Free energy of the repulsive lattice gas on the NbO net

The infinite NbO net has sites A, B and C in each cell (x,y,z). The bonds are A–B, A–B(−1,−1,0), A–C, A–C(−1,0,−1), B–C(0,1,0), B–C(0,0,−1) and their translates, where a bare letter means cell 0. Each site holds n = 0 or 1 particles. The Boltzmann weight has a factor (1/6)^(nᵢnⱼ) for each bond and 8^nᵢ for each site. Z sums these weights on a box of N sites with free boundaries. Bound p = lim (ln Z)/N, which is −βf per site.

Bounds are rounded outwards (lower ones down, upper ones up). Gaps and percentages come from the printed numbers.

Label sublattices by x + y + z mod 2, and give the states 0, 1 independent probabilities (53/54, 1/54) on A₀, B₁ and C₁; (1/8, 7/8) on A₁, B₀ and C₀. By Gibbs–Bogoliubov, p is at least any state's entropy plus its mean log weight, here 0.23449 + 0.03241 ln(1/6) + 0.44676 ln 8, so p ≥ 1.1054.

Order the sites by z, then y, then x, then letter, and write the weight as a product of one factor W per site, which depends on that site and on a few earlier ones, its shield. Summing over the last site turns its W into a number R(shield), and so on backwards, so each site multiplies Z by between min R and max R. Moving a positive factor from some sites in one W to their translates in another leaves p unchanged, and can make R more even. Each site is numbered 0, and its shield 1, 2, … is the first k of its list.
A: B(−1,−1,0), C(−1,0,−1), B(0,−1,0), C(0,0,−1), C(0,1,−1), C(−1,0,0), C(0,−1,0), B(−1,0,0), C(1,1,−1), C(−1,1,−1), C(−1,−1,0), B(1,−1,0)
B: A, C(0,0,−1), C(0,1,−1), C(1,1,−1), B(−1,0,0), C(−1,1,−1), C(1,2,−1), C(1,0,−1), C(−1,0,0), B(0,−1,0), C(0,2,−1), C(2,2,−1)
C: A, B(0,−1,0), C(−1,0,0), C(0,−1,0), C(−1,−1,0), B, B(1,−1,0), C(1,−1,0), B(−1,0,0), C(−2,−1,0), C(−1,−2,0), C(0,0,−1)

With nothing moved, only the sites that interact with site 0 matter.
A: W = (1/6)^(n₀n₁ + n₀n₂) · 8^n₀, so R(00) = 1 + 8 = 9, R(01) = R(10) = 1 + 4/3 = 7/3, R(11) = 1 + 2/9 = 11/9.
B: W = (1/6)^(n₀n₁ + n₀n₂) · 8^n₀, so R(00) = 1 + 8 = 9, R(01) = R(10) = 1 + 4/3 = 7/3, R(11) = 1 + 2/9 = 11/9.
C: W = (1/6)^(n₀n₁ + n₀n₂) · 8^n₀, so R(00) = 1 + 8 = 9, R(01) = R(10) = 1 + 4/3 = 7/3, R(11) = 1 + 2/9 = 11/9.
Hence 11/9 × 11/9 × 11/9 ≤ e^(3p) ≤ 9 × 9 × 9, and 0.200 ≤ p ≤ 2.198.

At k = 2, move factors from 1 of A to 0 of B; 2 of A to 0 of C; 1 of B to 0 of A; 2 of B to 0 of C; 1 of C to 0 of A and 2 of C to 0 of B.
A: W = (1/6)^(n₀n₁ + n₀n₂) · 8^n₀ · (9/5)^(−2n₀ + n₁ + n₂), so R(00) = 1 + 200/81 = 281/81, R(01) = R(10) = 9/5 + 20/27 = 343/135, R(11) = 81/25 + 2/9 = 779/225.
B: W = (1/6)^(n₀n₁ + n₀n₂) · 8^n₀ · (5/9)^(2n₀ − n₁ − n₂), so R(00) = 1 + 200/81 = 281/81, R(01) = R(10) = 9/5 + 20/27 = 343/135, R(11) = 81/25 + 2/9 = 779/225.
C: W = (1/6)^(n₀n₁ + n₀n₂) · 8^n₀ · (5/9)^(2n₀ − n₁ − n₂), so R(00) = 1 + 200/81 = 281/81, R(01) = R(10) = 9/5 + 20/27 = 343/135, R(11) = 81/25 + 2/9 = 779/225.
Hence 343/135 × 343/135 × 343/135 ≤ e^(3p) ≤ 281/81 × 281/81 × 281/81, and 0.932 ≤ p ≤ 1.244.

Next, arbitrary moved factors are optimized for each side separately, the lower one by a local search. The upper bound is then the Markov entropy decomposition, which replaces the entropy per site by that of a site given its shield. Gaps are relative to Δ = p − 0.8370, the gain over uniformly random states, which is 0.284 at the midpoint of the best bounds.
k | shield states | p ≥ | p ≤ | gap/Δ | time
2 | 12 | 1.014 | 1.244 | 81% | 0.1 s
3 | 24 | 1.047 | 1.199 | 54% | 0.1 s
4 | 48 | 1.064 | 1.170 | 37% | 0.1 s
5 | 96 | 1.070 | 1.162 | 32% | 0.2 s
6 | 192 | 1.079 | 1.157 | 27% | 0.2 s
8 | 768 | 1.085 | 1.147 | 22% | 0.6 s
10 | 3,072 | 1.091 | 1.140 | 17% | 3 s
12 | 12,288 | 1.097 | 1.137 | 14% | 17 s

Adding B(0,−1,0) for A, C(0,1,−1) for B and C(−1,0,0) for C at k = 3 divides the gap by 1.5, while adding C(0,1,−1) for A, B(−1,0,0) for B and C(−1,−1,0) for C at k = 5 removes 13% of it. No lower bound in the table beats the product state's, so the result is 1.1054 ≤ p ≤ 1.137. The Bethe approximation, 1.1229, is not excluded by the bounds. At k = 6, the upper bound is 2.198 with nothing moved, 1.244 with one-site factors, 1.161 with pairs and 1.157 with triples, as with all factors.

The local distribution that attains the k = 12 upper bound has, uncertified, ⟨nᵢnⱼ⟩ = 0.040 and ⟨nᵢ⟩ = 0.428, against 0.016 and 0.447 in the product state. With the weight 8^(nᵢ) changed to w^(nᵢ), w = 16/3 gives p ≤ 0.9692 and w = 12 gives p ≤ 1.3151. As p is convex in ln w, with slope ⟨nᵢ⟩, chords to p ≥ 1.1054 prove 0.33 ≤ ⟨nᵢ⟩ ≤ 0.52, averaged over sites.